Is the CCSD density matrix that of any state? LiPH₂ with P–H at 2.1 Å, (6e, 8o)

The model geometry is Cs, with these bond lengths in Å: Li–P 2.34; each P–H 1.44. Angles: H1–P–H2 92°, H1–P–Li 91°. From there P–H1 and P–H2 are set to 2.1 Å, the pieces moving rigidly. H is the Coulomb Hamiltonian of 6 electrons in the 8 natural orbitals of a ¹A′ CASSCF/cc-pVDZ solution, with 7 inner orbitals (6 a′, 1 a″) kept full. This finite model is defined by its integrals in double precision, and its lower bounds say nothing about the continuum.

Orbitals (Cs labels; main atomic weights; outer means beyond the valence shells):
1 (a′): on P; P 3p 67%, P 3s 26%
2 (a′): σ(P–H); P 3p 49%, H 1s 48%
3 (a″): σ(P–H); H 1s 54%, P 3p 44%
4 (a″): σ*(P–H); P 3p 54%, H 1s 45%
5 (a′): σ*(P–H); P 3p 49%, H 1s 47%
6 (a′): outer
7 (a″), 8 (a′): outer P d

The determinant Φ with occupations |22200000⟩ lies at −349.1973 hartree. E is H's lowest singlet eigenvalue, in millihartree (mEh) from there, and −E will be called the correlation energy. Which positivity conditions do the CCSD moments break, and does that take the CCSD energy below E?

Energy bounds are rounded outwards (lower ones down, upper ones up), and the Hartree–Fock, MP2, CCSD and CCSD(T) energies towards E. The bounds' gaps, and the percentages that follow, come from the printed numbers.

⟨H⟩ is linear in the one- and two-electron density matrices (the moments), so its minimum under conditions that every state obeys is a lower bound, here certified in interval arithmetic. The minimizing moments are called the optimum. With annihilators a, occupations n = a†a and their total N, ⟨B†B⟩ ≥ 0 for any linear combination B of monomials aa (D), a†a† (Q) or a†a (G). For aaa (T1) or a†aa (T2), the three-electron terms cancel in ⟨B†B + BB†⟩ ≥ 0. The moments are spin-invariant, and obey the sum rules ⟨X(N − 6)⟩ = ⟨XS_z⟩ = 0 for X = 1 or a†a.

Full CI (606 ¹A′ functions) gives a state Ψ with the leading weights |22200000⟩ 0.853, |21111000⟩ 0.054, |22020000⟩ 0.021, |20202000⟩ 0.019, |20220000⟩ 0.010, |22002000⟩ 0.0097. Ψ proves E ≤ −107.611 and is numerically exact, so a lower bound's gap to that is its own slack. MP2, CCSD (iterated from the CISD amplitudes) and CCSD(T) are floating-point values for the same H, on the restricted Hartree–Fock solution that Φ relaxes to. Its HOMO–LUMO gap is 0.47 hartree. In mEh from Φ, it lies at −0.827, MP2 at −68.568, CCSD at −105.720 and CCSD(T) at −107.205.

The CCSD moments are symmetrized matrix elements between its left (Λ) and right states. They obey the sum rules and give its energy, but since the two states differ, squares need not be positive. Like the optima, they are uncertified. In this selection, n with no arrow counts both spins, and S is an orbital's spin.
rounded mean of | Ψ | CCSD | DQG+T1+T2 | DQG
n₁ | 1.957 | 1.959 | 1.956 | 1.949
n₂ | 1.869 | 1.873 | 1.868 | 1.860
n₃ | 1.867 | 1.874 | 1.867 | 1.859
n₄ | 0.134 | 0.130 | 0.135 | 0.143
n₅ | 0.131 | 0.126 | 0.131 | 0.137
n₆ | 0.017 | 0.016 | 0.017 | 0.020
n₇ | 0.013 | 0.012 | 0.013 | 0.017
n₈ | 0.012 | 0.012 | 0.013 | 0.016
a†₄↑a†₄↓a₃↓a₃↑ | −0.144 | −0.142 | −0.145 | −0.173
a†₅↑a†₅↓a₂↓a₂↑ | −0.138 | −0.137 | −0.139 | −0.169
a†₄↑a†₄↓a₂↓a₂↑ | −0.101 | −0.100 | −0.100 | −0.093
S₂·S₃ | −0.042 | −0.043 | −0.042 | −0.036
S₄·S₅ | −0.041 | −0.043 | −0.042 | −0.033

An eigenvalue is the least value of a condition's mean square over B with coefficients of norm 1. For the CCSD moments:
condition | eigenvalue | its operator B
D | −0.00015 | 0.59 a₆↓a₆↑ + 0.49 a₇↓a₇↑ + 0.44 a₈↓a₈↑ − 0.40 a₅↓a₅↑ − 0.11 a₇↓a₄↑ + …
Q | −0.00013 | 0.69 a†₃↑a†₃↓ − 0.67 a†₂↑a†₂↓ + 0.19 a†₁↑a†₂↓ − 0.19 a†₁↓a†₂↑ + …
G | −0.00042 | 0.51 a†₃↑a₅↑ − 0.51 a†₃↓a₅↓ − 0.44 a†₂↑a₄↑ + 0.44 a†₂↓a₄↓ + 0.12 a†₁↑a₄↑ + …
T1 | −0.00006 | 0.47 a₇↑a₂↓a₁↑ − 0.35 a₇↓a₂↑a₁↑ + 0.30 a₆↑a₃↓a₂↑ − 0.26 a₆↑a₃↑a₂↓ − 0.24 a₈↑a₃↑a₂↓ + …
T2 | −0.00061 | 0.33 n₅↑a₂↑ + 0.32 n₅↓a₂↑ + 0.27 n₄↑a₂↑ − 0.22 a†₄↑a₅↑a₃↑ + 0.21 n₄↓a₂↑ + …

CCSD violates D, for example on orbitals 1 [on P], 2 [σ(P–H)], 5 [σ*(P–H)] and 6 [outer]. Take B₁ = a₂↑a₁↑ and B₂ = a₆↑a₅↑.
rounded mean of | Ψ | CCSD
B₁†B₁ = n₁↑n₂↑ | 0.915176 | 0.917108
B₂†B₂ = n₅↑n₆↑ | 0.000997 | 0.000472
B₁†B₂ = a†₁↑a†₂↑a₆↑a₅↑ | −0.021057 | −0.021054
In the last column the cross term's size exceeds the Cauchy–Schwarz limit √(0.917108×0.000472) = 0.020806. For B = B₁ + 40B₂, ⟨B†B⟩ = 0.917108 + 1600×0.000472 − 80×0.021054 = −0.012012, against 0.825816 in Ψ.

CCSD violates G, for example on orbitals 2, 3 [σ(P–H)] and 4, 5 [σ*(P–H)]. Take B₁ = a†₄↑a₃↓, B₂ = a†₃↑a₄↓ and B₃ = a†₂↑a₅↓.
rounded mean of | Ψ | CCSD
B₁†B₁ = n₃↓(1−n₄↑) = n₃↓ − n₃↓n₄↑ | 0.905851 | 0.908372
B₂†B₂ = (1−n₃↑)n₄↓ = n₄↓ − n₃↑n₄↓ | 0.039353 | 0.036407
B₃†B₃ = (1−n₂↑)n₅↓ = n₅↓ − n₂↑n₅↓ | 0.037515 | 0.034998
B₁†B₂ = a†₃↓a₄↑a†₃↑a₄↓ = −a†₃↑a†₃↓a₄↓a₄↑ | 0.144162 | 0.142075
B₁†B₃ = a†₃↓a₄↑a†₂↑a₅↓ = −a†₂↑a†₃↓a₅↓a₄↑ | −0.116218 | −0.115815
B₂†B₃ = a†₄↓a₃↑a†₂↑a₅↓ = −a†₂↑a†₄↓a₅↓a₃↑ | −0.033453 | −0.035068
For B = B₁ − 20B₂ − 17B₃, the last column gives ⟨B†B⟩ = 0.908372 + 400×0.036407 + 289×0.034998 − 40×0.142075 + 34×0.115815 − 680×0.035068 = −0.005936, against 2.925778 in Ψ.

The lower bounds L are:
conditions | L | gap over −E | seconds
DQ | −316.404 | 194% | 0.2
DQG | −115.883 | 7.7% | 0.3
DQG+T1 | −111.850 | 3.9% | 0.6
DQG+T1+T2 | −107.895 | 0.26% | 4.5
Each comes with an identity ⟨H⟩ − L = a sum of squares, which holds for any moments that obey the sum rules. Split by condition, the certificates found give, in mEh:
certificate | moments | D | Q | G | T1 | T2 | rounding | ⟨H⟩ − L
DQ | Ψ | 144.786 | 64.005 | – | – | – | 0.002 | 208.793
DQ | CCSD | 146.311 | 64.373 | – | – | – | 0.000 | 210.684
DQG | Ψ | 1.992 | 0.478 | 5.800 | – | – | 0.002 | 8.272
DQG | CCSD | 1.974 | 0.569 | 7.620 | – | – | 0.000 | 10.163
DQG+T1 | Ψ | 0.769 | 0.000 | 1.548 | 1.921 | – | 0.001 | 4.239
DQG+T1 | CCSD | 0.812 | 0.000 | 3.346 | 1.972 | – | 0.000 | 6.130
DQG+T1+T2 | Ψ | 0.003 | 0.005 | 0.064 | 0.002 | 0.208 | 0.002 | 0.284
DQG+T1+T2 | CCSD | 0.010 | 0.015 | 0.218 | 0.006 | 1.926 | 0.000 | 2.175

CCSD is at least 1.891 mEh above E (about 1.8% of −E), although no state has its moments. CCSD(T) is at least 0.406 mEh above E (about 0.38% of −E). MP2 is at least 39.043 mEh above E (about 36% of −E).